Rabi-coupled bosons on the honeycomb bilayer at filling 1

Each site of the infinite honeycomb bilayer (one layer directly above the other) holds any number of bosons a and b, with n = n_a + n_b. A site has 3 in-plane bonds and 1 interlayer bond.
H = −Σ_in-plane K_ij − ¼ Σ_interlayer K_ij + Σ u_i, with K_ij = a_i†a_j + b_i†b_j + h.c. and u = 8n_a(n_a − 1) + 8n_b(n_b − 1) + 8n_a n_b − ½(a†b + b†a).
Bound e, the lowest energy per site at mean density ⟨n⟩ = 1.

Bounds and percentage ranges are rounded outwards (lower ends down, upper ends up). Gaps and other percentages come from the printed numbers.

Anderson's bound writes H as a sum of overlapping cluster Hamiltonians h, each at least its lowest level. Single bonds need no chemical potential here. Each h conserves N = Σ n, so small N can be diagonalized (levels at or near the minimum are rounded down, to certified floors). For the tail of large N, h is bounded by a sum of one-site floors, since ±K_ij ≤ n_i + n_j, and minimizing over the composition, with a†b + b†a ≤ n, gives u ≥ 6n² − (17/2)n.
An in-plane bond has h = −K₁₂ + (4/13)(u₁ + u₂). On |b, b⟩, |a, b⟩, |a, a⟩, |b², 0⟩, |ab, 0⟩, |a², 0⟩ (symmetrized) it is [0, −(2/13)√2, 0, −2, 0, 0; −(2/13)√2, 0, −(2/13)√2, 0, −2, 0; 0, −(2/13)√2, 0, 0, 0, −2; −2, 0, 0, 64/13, −(2/13)√2, 0; 0, −2, 0, −(2/13)√2, 32/13, −(2/13)√2; 0, 0, −2, 0, −(2/13)√2, 64/13]. For N = 0…3 the lowest levels are 0, −1.154, −1.2797, 0.343. For whole n the floor is (24/13)n² − (47/13)n ≥ 2n − 50/13 on each end, so h ≥ 2N − 100/13, which is at least 0.3076 from N = 4 on.
An interlayer bond has 1/4 times the h of an in-plane bond.
So e ≥ 3/2 × (−1.2797) + 1/2 × (−0.32) ≥ −2.080.

For the star of bonds around a site, let h be 0.64u − 1.92n at the centre, plus the mean of 0.34u − 0.57n − 1.5K over its 3 in-plane neighbours, plus 0.02u + 0.04n − 0.125K for its interlayer neighbour. For N = 0…7 the lowest levels are 0, −2.569, −3.262, −3.704, −3.9001, −3.897, −3.725, −3.413, and none is below −2.951 from there to N = 13. For whole n the floor is 3.84n² − 8.985n ≥ n − 6.145 on the centre, 0.68n² − (124/75)n ≥ n − 194/75 on each of 3 tips and 0.12n² − 0.255n ≥ n − 3.275 on one tip, so h ≥ N − 17.18, which is at least −3.18 from N = 14 on. The stars add up to H with u replaced by u − 2.45n, so e ≥ 2.45 − 3.9001 ≥ −1.451.

Trial states bound e from above. The best Gutzwiller product of one-site states that was found has probabilities P(0), P(1), … ≈ 0.128, 0.747, 0.123, 0.002, <0.001, … with |⟨a⟩| = 0.53 and |⟨b⟩| = 0.53. From its unrounded amplitudes, on-site energy 0.796 and hopping −1.812 give e ≤ −1.016. Products of clusters of 2 sites, holding 1/3 of the in-plane bonds, give −1.066. Those of 3 sites, holding 4/9 of the in-plane bonds, give −1.084.

In the table, a cluster's bonds first have equal weights within a class, each with its share of its ends. Then each u, n and bond gets its own weight. The chemical potential is optimized for every entry. Sectors up to the listed N (lower for a row's smaller clusters) are certified one by one, on symmetric states, which hold the lowest level by Perron–Frobenius. An asterisk means that the tail's floor is reached, so a higher N could do better. Gaps from the reweighted bounds to −1.084 are relative to T = 1.82, the size of the hopping energy in the cluster product.
clusters | sites | N ≤ | states in the largest sector | e ≥ (equal) | e ≥ (reweighted) | gap | seconds
bonds | 2, 2 | 18 | 670 | −2.080 | −2.080 | 55% | 0.6
pairs of adjacent bonds of one class + interlayer bonds | 3, 2 | 7 | 416 | −1.760 | −1.727 | 35% | 0.2
4-rings | 4 | 8 | 1635 | −1.904 | −1.904 | 45% | 0.1
stars | 5 | 12 | 58732 | −1.481 | −1.448* | 20% | 18

For the stars, leaving the weights of n or of u unoptimized gives −1.462 or −1.481. With all weights free, also making equivalent sites agree on every P(n) up to n = 4 gives −1.437. Thus −1.437 ≤ e ≤ −1.084, and the Gutzwiller bound is too high by 3.7% to 24% of T.

With the hopping scaled by s, using reweighted pairs of adjacent bonds of one class + interlayer bonds:
s | e ≥ | Gutzwiller e ≤
1/4 | −0.574 | −0.500
1/2 | −0.811 | −0.500
3/4 | −1.207 | −0.634
5/4 | −2.329 | −1.516
3/2 | −2.984 | −2.085
2 | −4.387 | −3.347
As e is concave in s, the true hopping energy at s = 1 is at least (−4.387 + 1.084)/1 = −3.303 and at most (−1.084 + 0.574)/0.75 = −0.68.